Two unequal rooms joined by three doors

The hard box 0 < x < 11, 0 < y < 7 has a thin hard wall at x = 8, open for 0 < y < 1, 2 < y < 4 and 5 < y < 6. Bound the lowest levels of the continuum −∇².

Bounds, including those on the lowest level's shift, are rounded outwards (lower ones down, upper ones up). Gaps, percentages and the shift come from the printed numbers.

Without the wall, the first levels are 170π²/5929 = 0.2830 and 317π²/5929 = 0.5277. With the doors shut, the first is 113π²/3136 = 0.35563. At energy E, the mode sin qy with q = mπ/7 has κ = √(q² − E), and with unit value at the wall and zero at both ends, its slope drops there by D = κ(coth 8κ + coth 3κ).

Weinstein's method lowers the levels by relaxing ψ = 0 on the wall to the single condition ∫gψ dy = 0. Take g = 4 on (1, 1.25), 4 on (1.25, 1.75), 11 on (1.75, 2), 12 on (4, 4.25), 5 on (4.25, 4.75), 7 on (4.75, 5), 5 on (6, 6.25) and 1 on (6.25, 7), so that G = ∫g sin qy dy = [4 cos(q) + 7 cos(7q/4) − 11 cos(2q) + 12 cos(4q) − 7 cos(17q/4) + 2 cos(19q/4) − 7 cos(5q) + 5 cos(6q) − 4 cos(25q/4) − cos(7q)]/q. At E = 0.344:

m | κ | D | G | G²/D ≤
1 | 0.377597i | −2.933 | 10.936 | −40.77
2 | 0.6795 | 1.382 | −0.799 | 0.47
3 | 1.212 | 2.426 | 3.789 | 5.92
4 | 1.69668 | 3.393 | 5.571 | 9.15
5 | 2.166 | 4.332 | −3.298 | 2.52
6 | 2.628 | 5.256 | −8.301 | 13.12
7 | 3.0864 | 6.173 | 1.833 | 0.55
8 | 3.542 | 7.084 | −1.820 | 0.47
9 | 3.9964 | 7.993 | −1.152 | 0.17
10 | 4.4495 | 8.899 | 3.611 | 1.47

The later terms add at most 5.49, for a total of at most −1.44. A negative total means that the constraint removes the one level below E, so λ₁ ≥ 0.344. From above, let ψ solve −∇²ψ = Eψ in each room. Across the doors it is piecewise linear, with 0 at the ends and 1 at 0.5, 5 at 2.5, 6 at 3, 6 at 3.5 and 2 at 5.5. Its transform is F = [4 sin(q/2) − 2 sin(q) − 10 sin(2q) + 8 sin(5q/2) + 2 sin(3q) + 12 sin(7q/2) − 12 sin(4q) − 4 sin(5q) + 8 sin(11q/2) − 4 sin(6q)]/q². At E = 0.347:

m | κ | D | F | F²D ≤
1 | 0.38155i | −4.093 | 8.875 | −322.3
2 | 0.6773 | 1.378 | 2.457 | 8.4
3 | 1.2107 | 2.423 | −4.515 | 49.4
4 | 1.696 | 3.392 | −4.510 | 69.0
5 | 2.1653 | 4.331 | 2.672 | 31.0
6 | 2.6276 | 5.255 | 4.528 | 107.8
7 | 3.086 | 6.172 | −0.811 | 4.1
8 | 3.5417 | 7.083 | −0.433 | 1.4
9 | 3.996 | 7.992 | 0.258 | 0.6
10 | 4.449 | 8.898 | −0.087 | 0.1

The later terms add at most 45.8, for a total of at most −4.7. This has the sign of ∫|∇ψ|² − Eψ², so λ₁ ≤ 0.347. With several functions of each kind the sums become matrices, whose negative eigenvalues count the levels. The first row below starts afresh, with a constant g on each piece of wall and a single hat function in each door, and later rows subdivide these, most finely near the wall's tips.

functions g, ψ | λ₁ | λ₂ | λ₃ | λ₄ | λ₁'s gap/shift | time
3, 3 | 0.3428 to 0.3483 | 0.746 to 0.781 | 0.9513 to 0.9565 | 1.071 to 1.149 | 53% | 90 ms
11, 10 | 0.3444 to 0.3460 | 0.7573 to 0.7669 | 0.9535 to 0.9549 | 1.092 to 1.113 | 15% | 0.2 s
22, 21 | 0.34495 to 0.34536 | 0.7607 to 0.7633 | 0.9540 to 0.9544 | 1.099 to 1.105 | 3.9% | 0.2 s
49, 48 | 0.345129 to 0.345164 | 0.7618 to 0.7621 | 0.9541 to 0.9542 | 1.101 to 1.103 | 0.33% | 0.5 s

The shift of λ₁ from the shut room is 0.01046 to 0.01051, and the table divides by the first. That is 14% of what removing the wall would give, with 57% of it open.